Diffusion coefficient of an exclusion process with neighbour-dependent hopping

Each site of an infinite chain is empty (0) or holds a particle (1). Strings of adjacent sites change at these rates:
0100 ⇌ 0010: 4 both ways
0101 ⇌ 0011: 1 both ways
1100 ⇌ 1010: 2 both ways
1101 ⇌ 1011: 4 both ways
In equilibrium the sites are independent, and 0, 1 have probabilities 1/3, 2/3. Particles are conserved, so there is no gap: if nothing else is conserved, hydrodynamics predicts that a wave of small wave number k relaxes at the rate Dk². Bound the Green–Kubo coefficient D.

Bounds are rounded outwards (lower ones down, upper ones up). Percentages come from the printed bounds, and the one after “at least” is rounded down.

The density is 2/3, and the particle number's variance per site is χ = 2/9. By the Varadhan–Spohn formula, Dχ is the infimum of ΣPc(d + δG)². The sum is over the forward moves, of probability P, rate c and particle displacement d, and δG is the change in any weighted count G of local patterns. G = 0 gives Dχ ≤ (2/81)(4) + (4/81) + (4/81)(2) + (8/81)(4) = 52/81, so D ≤ 26/9.

Upper bounds. Let N count a pattern, with * for any site. Scaling one count optimally removes b²/A, where b = ΣPc·d·δG and A = ΣPc·δG². For G = N(1*11) − N(11*1), the flux Pc splits by (d, δG) as (1, −1): 160/2187, (1, 0): 2692/6561, (1, 1): 880/6561, (1, 2): 160/6561. The best distinct gains from a pattern of up to 4 sites that contains no 0, alone or less its mirror image:
G | b | A | D ≤
N(11) | −4/81 | 4/27 | 2.815
N(1*1) | 4/81 | 316/729 | 2.864
N(111) | −8/243 | 200/729 | 2.872
N(1*11) | 40/729 | 584/2187 | 2.839
N(11*1) | −40/729 | 184/729 | 2.836
N(1*11) − N(11*1) | 80/729 | 2000/6561 | 2.712
Together, N(1*11) − N(11*1) and N(11) have A = [[2000,144], [144,972]]/6561 and b = (80/729, −4/81). The weights −A⁻¹b = (−144/371, 145/371) remove b·A⁻¹b, and give D ≤ 2.611.

Lower bounds. Take other reversible rates a, of either sign, on the same moves, such that forward minus backward rates in a window equal h(window less its last site) − h(window less its first). Then ΣPa·δG = 0 for every G, and Cauchy–Schwarz gives Dχ ≥ (ΣPad)²/Σ(Pa²/c).
With each rule padded to 4 sites, take a = 1 for 0100→0010, 3 for 0101→0011, 3 for 1100→1010, 5 for 1101→1011. Then h = [*1*] + 2[*11] − 2[1*1] + 2[11*], where brackets test a pattern. So Dχ ≥ (22/27)²/(209/162), and D ≥ 44/19.
With each rule padded to 6 sites, take a = 9 for 001000→000100, 6 for 001001→000101, 6 for 101000→100100, 3 for 101001→100101, 7 for 001010→000110, 9 for 001011→000111, 4 for 101010→100110, 6 for 101011→100111, 7 for 011000→010100, 4 for 011001→010101, 9 for 111000→110100, 6 for 111001→110101, 10 for 011010→010110, 12 for 011011→010111, 12 for 111010→110110, 14 for 111011→110111. Then h = 9[**1**] − 3[**1*1] − 2[**11*] + 5[**111] + 3[*1**1] − [*1*1*] − 5[*1*11] − 2[*11**] + 5[*111*] + 3[1**1*] − 3[1*1**] − 5[11*1*] + 5[111**]. So Dχ ≥ (2)²/(7.370), and D ≥ 2.442.

Optimizing over all patterns, or all such rates, within a window:
sites | independent choices of a | D ≥ | D ≤ | seconds
2 | – | – | 2.815 | <0.01
3 | – | – | 2.815 | <0.01
4 | 2 | 2.315 | 2.610 | <0.01
5 | – | – | 2.584 | 0.01
6 | 4 | 2.443 | 2.571 | 0.1
7 | – | – | 2.567 | 0.2
8 | 10 | 2.530 | 2.565 | 0.8
10 | 32 | 2.549 | – | 1

So 2.549 ≤ D ≤ 2.565, a width of 0.62% of the upper bound. The uncorrelated estimate G = 0 is too high by at least 12%. With the same rates at other densities (a on 8 sites, G on 7):
density | bound from G = 0 | D ≥ | D ≤
2/11 | 3.257 | 3.087 | 3.101
2/5 | 2.800 | 2.382 | 2.428
6/7 | 3.388 | 3.268 | 3.277
18/19 | 3.751 | 3.721 | 3.723